Building the Kantorovich potential of three electrons on 9 sites of a square lattice

A finite lattice model has three electrons, at most one per site. The sites are A (1,0), B (2,0), C (1,1), D (2,1), E (0,2), F (1,2), G (2,2), H (1,3), J (1,4):

    A B
    C D
  E F G
    H
    J

The Coulomb pair energy 36/r is rounded to w = 36, 25, 18, 16, 13, 12, 11, 9, 9 at squared distances r² = 1, 2, 4, 5, 8, 9, 10, 16, 17. The mean occupations are ρ = A 0.5, B 0.4, C 0.6, D 0.2, E 0.5, F 0.4, G 0.1, H 0.2, J 0.1. A plan is a mixture of configurations (lists of occupied sites) with these means, and V is the least mean repulsion of any plan. No quantum state with these occupations has less.

The pair energies are
   B  C  D  E  F  G  H  J
A 36 36 25 16 18 16 12  9
B    25 36 13 16 18 11  9
C       36 25 36 25 18 12
D          16 25 36 16 11
E             36 18 25 16
F                36 36 18
G                   25 16
H                      36

Given any potential u on the sites, call a configuration's repulsion minus its sum of u its net energy. If c is the lowest of the 84 net energies, averaging gives V ≥ c + Σ u_i ρ_i. Start from the Hartree potential Σ_{j≠i} w_ij ρ_j, rounded: u = A 61, B 58, C 69, D 74, E 54, F 73, G 67, H 57, J 42. The lowest is ADF, with c = 68 − 61 − 74 − 73 = −140, so V ≥ −140 + 188.4 = 48.4.

If every lowest configuration has at most k electrons in a set S, but ρ(S) > k, raising u on S by δ gains δ(ρ(S) − k), until a fuller configuration ties. Each step scans many sets for an S with a large gain. It lists the configurations that are lowest, then one that ties with them soonest and its present net energy.
1. S = CE has ρ = 1.1 but gets none from ADF. ADE has 1 there, at 57 − 61 − 74 − 54 = −132, so δ = 8. Now u = (61, 58, 77, 74, 62, 73, 67, 57, 42), c = −140, V ≥ 57.2.
2. S = ABCEFJ has ρ = 2.5 but gets 2 from ADE, ADF, AEG. BCE has 3 there, at 63 − 58 − 77 − 62 = −134, so δ = 6. Now u = (67, 64, 83, 74, 68, 79, 67, 57, 48), c = −152, V ≥ 60.2.
3. S = ACEFH has ρ = 2.2 but gets 2 from ADE, ADF, AEG, BCE. AEF has 3 there, at 70 − 67 − 68 − 79 = −144, so δ = 8. Now u = (75, 64, 91, 74, 76, 87, 67, 65, 48), c = −168, V ≥ 61.8.
4. S = CFGHJ has ρ = 1.4 but gets at most 1 from ADE, ADF, AEF, AEG, BCE. BCH has 2 there, at 54 − 64 − 91 − 65 = −166, so δ = 2. Now u = (75, 64, 93, 74, 76, 89, 69, 67, 50), c = −170, V ≥ 62.6.
5. S = ACJ has ρ = 1.2 but gets 1 from ADF, AEF, AEG, BCE, BCH, CEG. ACH has 2 there, at 66 − 75 − 93 − 67 = −169, so δ = 1. Now u = (76, 64, 94, 74, 76, 89, 69, 67, 51), c = −171, V ≥ 62.8.

The lowest configurations can now be mixed into ρ, and such a plan attains the bound:
probability | configuration | repulsion | sum of u
0.3 | BCE | 25 + 13 + 25 = 63 | 234
0.2 | ADF | 25 + 18 + 25 = 68 | 239
0.1 | ACH | 36 + 12 + 18 = 66 | 237
0.1 | AEF | 16 + 18 + 36 = 70 | 241
0.1 | AFJ | 18 + 9 + 18 = 45 | 216
0.1 | BCH | 25 + 11 + 18 = 54 | 225
0.1 | CEG | 25 + 25 + 18 = 68 | 239
Hence V = 0.3·63 + 0.2·68 + 0.1·66 + 0.1·70 + 0.1·45 + 0.1·54 + 0.1·68 = 62.8, which is 31.59 below the mean field, Σ_{i<j} w_ij ρ_i ρ_j = 94.39. Relative to that 31.59, the gap was 46% initially, 18% after step 1, 3.2% after step 3 and 0.63% after step 4.